Partition function of an Ising ferromagnet on a random graph

Spins σ = ±1 on sites a to i have H = −ΣJσσ′ over 14 bonds.
J = 1: ad, af, bf, cd, de, dh, di, ei, hi
J = 2: ac, ai, bc, dg
J = 3: cg
Bound ln Z at kT = 4.

Bounds are rounded outwards (lower ones down, upper ones up), and the gaps between them come from the printed numbers.

As a trial state, keep only the tree ac, ai, bc, bf, cg, dg, ei, hi. Correlations multiply along it, with t₁ = tanh(1/4) = 0.2449, t₂ = tanh(1/2) = 0.4621 and t₃ = tanh(3/4) = 0.6351, so the other bonds' J⟨σσ⟩ are: ad via cg, t₂²t₃; af via cb, t₁t₂²; cd via g, t₂t₃; de via gcai, t₁t₂³t₃; dh via gcai, t₁t₂³t₃; di via gca, t₂³t₃. Gibbs–Bogoliubov adds (t₂t₃ + t₁t₂² + t₂²t₃ + t₂³t₃ + 2t₁t₂³t₃)/T to 9 ln 2 + 4 ln cosh(1/2) + 3 ln cosh(1/4) + ln cosh(3/4), so ln Z ≥ 7.213. Retuning the tree's correlations gives 7.307, with dg moving most, to 0.76.

If a random tree contains each bond with probability ρ, then H is the mean of tree models with couplings J/ρ, and convexity bounds ln Z from above. With the two trees
ac, bc, bf, cg, de, dg, di, hi
ad, af, ai, bc, cd, cg, dh, ei
equally likely, ln Z ≤ 9 ln 2 + (3/2) ln cosh(1) + (11/2) ln cosh(1/2) + ln cosh(3/4) ≤ 7.808. Weighting all spanning trees by Π|J| makes ρ = |J| times the effective resistance: it runs from 55/181 on cd to 149/181 on bc. The unrounded values give 7.831.

Any n sites can hold Σρ ≤ n − 1, and within that limit the best ρ evens out |J|/ρ. Taking the densest part each time, and then contracting it, gives the bonds among a, c, d, g, i, with Σ|J| = 12 for four tree bonds; then the rest, with Σ|J| = 8 for four tree bonds. So ln Z ≤ 9 ln 2 + 4 ln cosh(3/4) + 4 ln cosh(1/2) ≤ 7.752, whatever the signs.

Splitting Z by the relative signs of some spins merges them into one, which feels the sum of their fields. Each line bounds one branch's ln Z with its own best ρ, after any constant ΣJσσ′/T among the merged spins.
c = d: field 3a + 2b + e + 5g + h + i; 1/4 + 8 ln 2 + ln cosh(5/4) + 2 ln cosh(3/4) + 4 ln cosh(1/2) ≤ 7.428
c = −d: field a + 2b − e + g − h − i; −1/4 + 8 ln 2 + 6 ln cosh(1/2) + ln cosh(1/4) ≤ 6.047
c = d = i: field 5a + 2b + 2e + 5g + 2h; 1/2 + 7 ln 2 + 2 ln cosh(5/4) + 4 ln cosh(1/2) ≤ 7.104
c = d = −i: field a + 2b + 5g; 7 ln 2 + ln cosh(5/4) + ln cosh(1/2) + 2 ln cosh(3/8) ≤ 5.746
c = −d = i: field 3a + 2b + g; −1/2 + 7 ln 2 + ln cosh(3/4) + 2 ln cosh(1/2) + ln cosh(1/4) ≤ 4.882
c = −d = −i: field −a + 2b − 2e + g − 2h; 7 ln 2 + 3 ln cosh(1/2) + 2 ln cosh(3/8) + ln cosh(1/4) ≤ 5.381
c = d = i = f: field 6a + 3b + 2e + 5g + 2h; 1/2 + 6 ln 2 + ln cosh(3/2) + ln cosh(5/4) + ln cosh(3/4) + 2 ln cosh(1/2) ≤ 6.649
c = d = i = −f: field 4a + b + 2e + 5g + 2h; 1/2 + 6 ln 2 + ln cosh(5/4) + ln cosh(1) + 2 ln cosh(1/2) + ln cosh(1/4) ≤ 6.000
c = d = −i = f: field 2a + 3b + 5g; 6 ln 2 + ln cosh(5/4) + ln cosh(3/4) + ln cosh(1/2) ≤ 5.174
c = d = −i = −f: field b + 5g; 6 ln 2 + ln cosh(5/4) + ln cosh(1/4) ≤ 4.826
c = −d = i = f: field 4a + 3b + g; −1/2 + 6 ln 2 + ln cosh(1) + ln cosh(3/4) + ln cosh(1/4) ≤ 4.382
c = −d = i = −f: field 2a + b + g; −1/2 + 6 ln 2 + ln cosh(1/2) + 2 ln cosh(1/4) ≤ 3.841
c = −d = −i = f: field 3b − 2e + g − 2h; 6 ln 2 + ln cosh(3/4) + 2 ln cosh(1/2) + ln cosh(1/4) ≤ 4.689
c = −d = −i = −f: field −2a + b − 2e + g − 2h; 6 ln 2 + 3 ln cosh(1/2) + 2 ln cosh(1/4) ≤ 4.582
The table sums Z over the branches, giving each its own retuned tree for the lower bound. The spins are picked greedily for the upper bound, in an untimed search. Gaps are relative to ln Z − 9 ln 2, which by enumeration is 1.262.
spins merged | ln Z ≥ | ln Z ≤ | gap | time
cd | 7.410 | 7.653 | 19% | 0.07 s
cdi | 7.474 | 7.539 | 5.2% | 0.1 s
cdif | 7.500 | 7.501 | 0.079% | 0.02 s

Of five rings of 3 bonds, none is frustrated; of six rings of 4 bonds, none is frustrated. Enumeration gives the levels −20 (×2), −16 (×6), −14 (×4), −12 (×6), … and ln Z = 7.500. Bethe's choice ρ = 1 gives 7.255, which the bounds already show to be too low. At other temperatures, without branching, ln Z is bounded as follows.
T | tree ≥ | exact | reweighted ≤
16 | 6.29 | 6.31 | 6.34
8 | 6.47 | 6.53 | 6.64
2 | 11.16 | 11.21 | 11.40
1 | 20.75 | 20.75 | 20.78